A trapped particle with a non-parabolic dispersion

(a) A particle on the line has the energy K + 4x², with ħ = 1 and K = 2p⁴ − 8p³ − p, where p is its momentum. Enclose its lowest level, written 4E₀.
(b) As in (a), with K = 4p⁴ − 8p³ − p.
(c) As in (a), with K = 16p⁴ − 8p³ − p.

Bounds are rounded outwards (lower ones down, upper ones up). Gaps and percentages come from the rounded numbers as printed.

(a) In momentum space the trap acts as the kinetic energy and K as the potential. Renaming p as x and dividing by 4 gives H = −d²/dx² + V. Here V = x⁴/2 − 2x³ − x/4.

For real W(x), integrating ‖ψ′ + Wψ‖² by parts gives H = A†A + U, with A = d/dx + W and U = V + W′ − W². As A†A ≥ 0, E₀ ≥ inf U, and a number lies under U if the difference can be written with no negative term.

With W = ax², U = (1/2 − a²)x⁴ − 2x³ + (2a − 1/4)x, and inf U is largest near a = 0.0363. For W = x²/20,
  W′ = x/10 and W² = x⁴/400
  U = 199x⁴/400 − 2x³ − 3x/20
  U + 71/5 = 199x⁴/400 − 2x³ − 3x/20 + 71/5 = (x − 3)²[(199/400)(x + 197/199)² + 12499/756200] + (441/475)(x − 271/84)² ≥ 0
so E₀ ≥ −71/5 = −14.2.

With W = bx² + a, U = (1/2 − b²)x⁴ − 2x³ − 2abx² + (2b − 1/4)x − a², and inf U is largest near a = −3.44 and b = 0.404. For W = 2x²/5 − 17/5,
  W′ = 4x/5 and W² = 4x⁴/25 − 68x²/25 + 289/25
  U = 17x⁴/50 − 2x³ + 68x²/25 + 11x/20 − 289/25
  U + 143/12 = (17/50)(x² − 50x/17 − 3/8)² + (23/680)(x − 68/23)² + 583/44160 ≥ 0
so E₀ ≥ −143/12 > −11.917.

Upper bound. The mean energy of any trial state is at least E₀. Take ψ = φ = e^(−3(x − 23/8)²/2), so that ψ′/φ = 69/8 − 3x. Averaging over the normalized φ², x is Gaussian with mean 23/8 and variance 1/6, so ⟨x⟩ = 23/8, ⟨x²⟩ = 1619/192, ⟨x³⟩ = 12903/512 and ⟨x⁴⟩ = 942115/12288. Then
  kinetic = ⟨9x² − 207x/4 + 4761/64⟩ = 4857/64 − 4761/32 + 4761/64 = 3/2
  potential = ⟨x⁴/2 − 2x³ − x/4⟩ = 942115/24576 − 12903/256 − 23/32 = −314237/24576
and E₀ ≤ 3/2 − 314237/24576 < −11.286.

So −11.917 ≤ E₀ ≤ −11.286, a gap of 22% of the zero-point energy (2.93). Numerically (uncertified) E₀ ≈ −11.3218. On the same scale the lower bounds −14.200 and −11.917 miss it by 98% and 20%, and the upper by 1.2%.

(b) Here V = x⁴ − 2x³ − x/4.

With W = ax², U = (1 − a²)x⁴ − 2x³ + (2a − 1/4)x, and inf U is largest near a = 0.255. For W = x²/4,
  W′ = x/2 and W² = x⁴/16
  U = 15x⁴/16 − 2x³ + x/4
  U + 5/3 = 15x⁴/16 − 2x³ + x/4 + 5/3 = (15/16)(x² − 16x/15 − 4/5)² + (13/30)(x − 81/52)² + 19/1248 ≥ 0
so E₀ ≥ −5/3 > −1.67.

With W = bx² + a, U = (1 − b²)x⁴ − 2x³ − 2abx² + (2b − 1/4)x − a², and inf U is largest near a = −0.765 and b = 0.515. For W = x²/2 − 3/4,
  W′ = x and W² = x⁴/4 − 3x²/4 + 9/16
  U = 3x⁴/4 − 2x³ + 3x²/4 + 3x/4 − 9/16
  U + 18/25 = 3x⁴/4 − 2x³ + 3x²/4 + 3x/4 + 63/400 = (3/4)(x² − 4x/3 − 2/5)² + (1/60)(x − 3/2)² ≥ 0
so E₀ ≥ −18/25 = −0.72.

Upper bound. Take ψ = φ = e^(−3(x − 1)²/4), so that ψ′/φ = 3/2 − 3x/2. Averaging over the normalized φ², x is Gaussian with mean 1 and variance 1/3, so ⟨x⟩ = 1, ⟨x²⟩ = 4/3, ⟨x³⟩ = 2 and ⟨x⁴⟩ = 10/3. Then
  kinetic = ⟨9x²/4 − 9x/2 + 9/4⟩ = 3 − 9/2 + 9/4 = 3/4
  potential = ⟨x⁴ − 2x³ − x/4⟩ = 10/3 − 4 − 1/4 = −11/12
and E₀ ≤ 3/4 − 11/12 = −1/6 < −0.16.

So −0.72 ≤ E₀ ≤ −0.16, a gap of 31% of the zero-point energy (1.78). Numerically (uncertified) E₀ ≈ −0.281. On the same scale the lower bounds −1.67 and −0.72 miss it by 78% and 25%, and the upper by 6.8%.

(c) Here V = 4x⁴ − 2x³ − x/4.

With W = ax, U = 4x⁴ − 2x³ − a²x² − x/4 + a, and inf U is largest near a = 1.15. For W = x,
  W′ = 1 and W² = x²
  U = 4x⁴ − 2x³ − x² − x/4 + 1
  U − 9/16 = 4x⁴ − 2x³ − x² − x/4 + 7/16 = 4(x² − x/4 − 1/4)² + (3/4)(x − 1/2)² ≥ 0
so E₀ ≥ 9/16 > 0.562.

With W = bx + a, U = 4x⁴ − 2x³ − b²x² − (2ab + 1/4)x + b − a², and inf U is largest near a = −0.293 and b = 1.52. For W = 3x/2 − 1/4,
  W′ = 3/2 and W² = 9x²/4 − 3x/4 + 1/16
  U = 4x⁴ − 2x³ − 9x²/4 + x/2 + 23/16
  U − 19/20 = 4x⁴ − 2x³ − 9x²/4 + x/2 + 39/80 = 4(x² − x/4 − 1/3)² + (1/6)(x − 1/2)² + 1/720 ≥ 0
so E₀ ≥ 19/20 = 0.95.

Upper bound. Take ψ = φ = e^(−9(x − 1/6)²/8), so that ψ′/φ = 3/8 − 9x/4. Averaging over the normalized φ², x is Gaussian with mean 1/6 and variance 2/9, so ⟨x⟩ = 1/6, ⟨x²⟩ = 1/4, ⟨x³⟩ = 25/216 and ⟨x⁴⟩ = 241/1296. Then
  kinetic = ⟨81x²/16 − 27x/16 + 9/64⟩ = 81/64 − 9/32 + 9/64 = 9/8
  potential = ⟨4x⁴ − 2x³ − x/4⟩ = 241/324 − 25/108 − 1/24 = 305/648
and E₀ ≤ 9/8 + 305/648 = 517/324 < 1.596.

So 0.950 ≤ E₀ ≤ 1.596, a gap of 38% of the zero-point energy (1.69). Numerically (uncertified) E₀ ≈ 1.5569. On the same scale the lower bounds 0.562 and 0.950 miss it by 59% and 36%, and the upper by 2.3%.